The form factor and contact density of an electron screened by a frozen 1s cloud, for l = 0

One particle moves in the 3D continuum with H = −½∇² + V, where V = −2/r + (−1/r − 3) exp(−6r). Its lowest state with angular momentum l = 0 is ψ, with energy E₀. Enclose the form factor F = ⟨sin(qr)/(qr)⟩ at q = 5/2 and the contact density 2π|ψ(0)|², using trial functions that are exp(−κr) times a polynomial of n terms. Bounds are rounded outwards. Widths are taken from the printed bounds; other table entries, intermediate steps and diagnostics use unrounded values.

The bound τ is rounded up, except where it multiplies another number. The table's energies E and the margin after “within” are rounded up too.

The cloud's potential is positive, so V ≥ −3/r, and the second l = 0 level is at least that Coulomb problem's, β = −9/8.

Take the radial trial function φ = g = exp(−3r). Averages over the density g²r² are [rᵏ exp(−μr)] = 108(k + 2)!/(6 + μ)^(k + 3). Hφ = hg, with h = 1/r − 9/2 + (−1/r − 3) exp(−6r). So E = [h] = 3 − 9/2 − 3/4 − 3/8 = −21/8 = −2.625, and [h²] = 173/24 ≈ 7.20833, which before rounding leaves the variance σ² ≈ 0.31771. By Temple and Eckart, φ's angle to ψ has tan θ ≤ τ = σ/(β − E) = 0.56366/1.5000 ≈ 0.3758.

Expanding ⟨ψ|A|φ⟩ about either state shows that their means differ by at most τ(Δ + Δ_ψ), where Δ and Δ_ψ are the standard deviations of A in φ and ψ. For A = sin(5r/2)/(5r/2), φ has ⟨A⟩ = 20736/28561 ≈ 0.7260 and ⟨A²⟩ = 36/61, so Δ = 0.2511. The gap limits ψ's spread: Aψ's excited part has the energy ½⟨A′²⟩, so Δ_ψ² ≤ ⟨A′²⟩/(2(β − E)) ≤ 0.7217², as |A′| ≤ 5/4. So ⟨A⟩ ≤ 0.7260 + 0.3758×(0.2511 + 0.7217) ≈ 1.092, and likewise ⟨A⟩ ≥ 0.360. Trivially, also ⟨A⟩ ≤ 1.

Schwinger's identity gives 2π|ψ(0)|² = ⟨V′⟩, so take A = V′ = 2/r² + (1/r² + 6/r + 18) exp(−6r), which lies between 0 and 3/r² ≤ 24T by Hardy's inequality. For l = 0, the kinetic energy T obeys T/2 − 3/r ≥ −9, so T ≤ 2(H + 9). The error δ = φ − ψ cos θ has ‖δ‖² ≤ τ²/(1 + τ²) = 0.124 and, by Temple, ⟨δ|H − E₀|δ⟩ = E − E₀ ≤ σ²/(β − E) = 0.212. So ⟨δ|T|δ⟩ ≤ 2(0.212 + 0.124×6.375) ≈ 2.01. In φ, ⟨A⟩ = 207/4 = 51.75, and since √⟨A⟩ is a norm, cos θ √⟨A⟩ in ψ is within 6.94 of 7.194. That gives [0, 228] for 2π|ψ(0)|².

Each row takes the round κ with the least τ, in a range set by a numerical estimate of ⟨r⟩, with round coefficients up to n = 2 and Ritz vectors beyond, all evaluated in exact rationals. The times leave out the search:
n | κ | ms | E | σ | τ | F in φ | in ψ | ⟨V′⟩ in φ | in ψ
1 | 3 | 0.5 | −2.62500 | 0.564 | 0.376 | 0.7260 | [0.36, 1.00] | 51.75 | [0, 228]
2 | 3 | 0.9 | −2.65524 | 0.433 | 0.283 | 0.7088 | [0.432, 0.985] | 47.61 | [2, 162]
3 | 3 | 3 | −2.68932 | 0.0950 | 0.0608 | 0.6521 | [0.590, 0.714] | 41.00 | [27.2, 57.8]
4 | 3 | 4 | −2.68934 | 0.0584 | 0.0374 | 0.6524 | [0.614, 0.691] | 41.07 | [32.2, 51.0]
6 | 11/3 | 6 | −2.68940 | 0.00573 | 0.00367 | 0.6525 | [0.6487, 0.6562] | 41.12 | [40.2, 42.1]
8 | 4 | 9 | −2.68940 | 0.000947 | 0.000606 | 0.6525 | [0.6518, 0.6531] | 41.12 | [40.96, 41.27]
12 | 13/3 | 19 | −2.68940 | 3.44×10⁻⁵ | 2.20×10⁻⁵ | 0.652477 | [0.652454, 0.652500] | 41.117 | [41.111, 41.123]

The last intervals are 0.0071% and 0.029% of their middles wide. Finite differences (uncertified) give F = 0.6525 and 2π|ψ(0)|² = 41.12, and the rest of the spectrum from −0.565, so β keeps 74% of the gap. The worked φ's true tan θ is 0.14, against 0.38. For F, the true Δ_ψ is 0.302, against the last row's bound of 0.707. The worked φ's own value at the origin would give 54.00, and its ⟨V′⟩ is 51.75.